Replacing the long-range repulsion in a 12-dot piece of the triangular lattice by a short-range lower bound

The dots, with one orbital each, lie on a triangular grid:

       1   2
 3   4   5
   6       7   8
 9  10      11  12

The 17 nearest-neighbour bonds are 1–2, 3–4–5, 7–8, 9–10, 11–12, 1–4, 1–5, 2–5, 3–6, 4–6, 5–7, 6–9, 6–10, 7–11, 8–11 and 8–12. The Hamiltonian is H = −t Σ hᵢⱼ + U Σ nᵢ↑nᵢ↓ + Σ Vᵢⱼnᵢnⱼ, where hᵢⱼ = Σσ (c†ᵢσ cⱼσ + h.c.) hops along a bond. Here t = 1 and U = 4, so energies are in units of t. The last sum has each pair of dots once. At r spacings apart, Vᵢⱼ is 1/r rounded to 0.01.

E₀ is the lowest energy of this finite extended Hubbard model with three electrons. How much of the repulsion can a short-range model keep, while staying below it as an operator?

Bounds are rounded outwards (lower ones down, upper ones up), and the uniform repulsion W is rounded down. Errors come from the printed numbers.

Up to one-body terms the repulsion is ½Σᵢⱼ Vᵢⱼnᵢnⱼ, with Vᵢᵢ = U. Some of its rows are:
dot 1: 4.00, 1.00, 0.58, 1.00, 1.00, 0.50, 0.50, 0.38, 0.33, 0.38, 0.33, 0.28
dot 2: 1.00, 4.00, 0.38, 0.58, 1.00, 0.38, 0.58, 0.50, 0.28, 0.33, 0.38, 0.33
dot 3: 0.58, 0.38, 4.00, 1.00, 0.50, 1.00, 0.38, 0.28, 0.58, 0.50, 0.29, 0.23
dot 4: 1.00, 0.58, 1.00, 4.00, 1.00, 1.00, 0.58, 0.38, 0.50, 0.58, 0.38, 0.29
dot 5: 1.00, 1.00, 0.50, 1.00, 4.00, 0.58, 1.00, 0.58, 0.38, 0.50, 0.50, 0.38
dot 6: 0.50, 0.38, 1.00, 1.00, 0.58, 4.00, 0.50, 0.33, 1.00, 1.00, 0.38, 0.28

Put xᵢ = nᵢ − ρᵢ, with ρ = (0.27, 0.16, 0.19, 0.36, 0.3, 0.37, 0.2, 0.31, 0.16, 0.15, 0.31, 0.22) rounded from the density of H's numerical ground state and adjusted so that Σxᵢ = 0; all eigenvalues below are on such neutral vectors. If V − W is positive semidefinite on them, dropping ½x·(V − W)x can only lower the energy. This is Onsager's argument, and it leaves the repulsion W and a one-body potential. The simpler model's ground state, tried in the full H, also gives an upper bound. A uniform on-site W can be as large as V's least eigenvalue, 2.624, whose charge pattern is (0.13, −0.26, 0.12, −0.48, 0.55, 0.23, −0.44, 0.19, −0.09, −0.01, 0.23, −0.17). With W = 2.62, the dropped term's mean in H's numerical ground state is spread over V's eigenvectors as follows.

eigenvalue v | ⟨x²⟩ along it | ½(v − 2.62)⟨x²⟩
2.624 | 0.2744 | 0.001
2.708 | 0.2823 | 0.012
2.826 | 0.2516 | 0.026
2.927 | 0.2614 | 0.040
2.959 | 0.2008 | 0.034
3.004 | 0.2634 | 0.051
3.131 | 0.2110 | 0.054
3.494 | 0.2039 | 0.089
3.754 | 0.1796 | 0.102
4.840 | 0.1176 | 0.131
5.481 | 0.0406 | 0.058

A small semidefinite program then chooses, for each of three ranges, a W that is positive semidefinite on neutral vectors and makes that mean nearly least, and V − W ⪰ 0 is checked exactly after rounding. The longest-ranged W is not shown. The table has each entry where some W isn't 0.

dot or pair | V | W on-site | W up to one bond
1 | 4.00 | 2.91 | 3.43
2 | 4.00 | 2.58 | 3.39
3 | 4.00 | 3.00 | 3.10
4 | 4.00 | 2.45 | 3.15
5 | 4.00 | 2.70 | 3.20
6 | 4.00 | 2.64 | 3.35
7 | 4.00 | 2.24 | 3.15
8 | 4.00 | 2.95 | 3.25
9 | 4.00 | 2.96 | 3.50
10 | 4.00 | 2.84 | 3.38
11 | 4.00 | 2.95 | 3.31
12 | 4.00 | 2.69 | 3.52
1–2 | 1.00 | 0 | 0.53
1–4 | 1.00 | 0 | 0.37
1–5 | 1.00 | 0 | 0.43
2–5 | 1.00 | 0 | 0.38
3–4 | 1.00 | 0 | 0.29
3–6 | 1.00 | 0 | 0.35
4–5 | 1.00 | 0 | 0.28
4–6 | 1.00 | 0 | 0.32
5–7 | 1.00 | 0 | 0.30
6–9 | 1.00 | 0 | 0.51
6–10 | 1.00 | 0 | 0.46
7–8 | 1.00 | 0 | 0.27
7–11 | 1.00 | 0 | 0.28
8–11 | 1.00 | 0 | 0.35
8–12 | 1.00 | 0 | 0.47
9–10 | 1.00 | 0 | 0.55
11–12 | 1.00 | 0 | 0.47

Each interacting model's energy is certified by Cholesky factorization in every spin sector, in about 0.1 s. The best determinant found gives −6.672, which is 0.154 above the last row's upper bound. Errors are measured from that bound, as shares of this correlation energy.

W | largest eigenvalue of V − W | dropped term's mean in H's state | Σ⟨nᵢ↑nᵢ↓⟩ in the simpler model | E₀ ≥ | E₀ ≤ | lower bound's error
none (Hartree) | 5.48 | 3.593 | 0.16 | −10.642 | −6.463 | 2478%
uniform on-site | 2.86 | 0.598 | 0.07 | −7.458 | −6.784 | 410%
on-site | 2.72 | 0.468 | 0.08 | −7.332 | −6.780 | 329%
up to one bond | 1.26 | 0.136 | 0.06 | −6.966 | −6.823 | 91%
up to two bonds | 0.61 | 0.068 | 0.05 | −6.896 | −6.825 | 45%
all of V | 0.00 | 0.000 | 0.05 | −6.827 | −6.826 | –

Cutting V off in the fluctuations x, while keeping the one-body potential, isn't safe. Taking U alone or U and the bonds' Vᵢⱼ as W leaves least eigenvalues of −1.38 and −1.43 in V − W, and gives energies of about −5.863 and −6.681, both above E₀.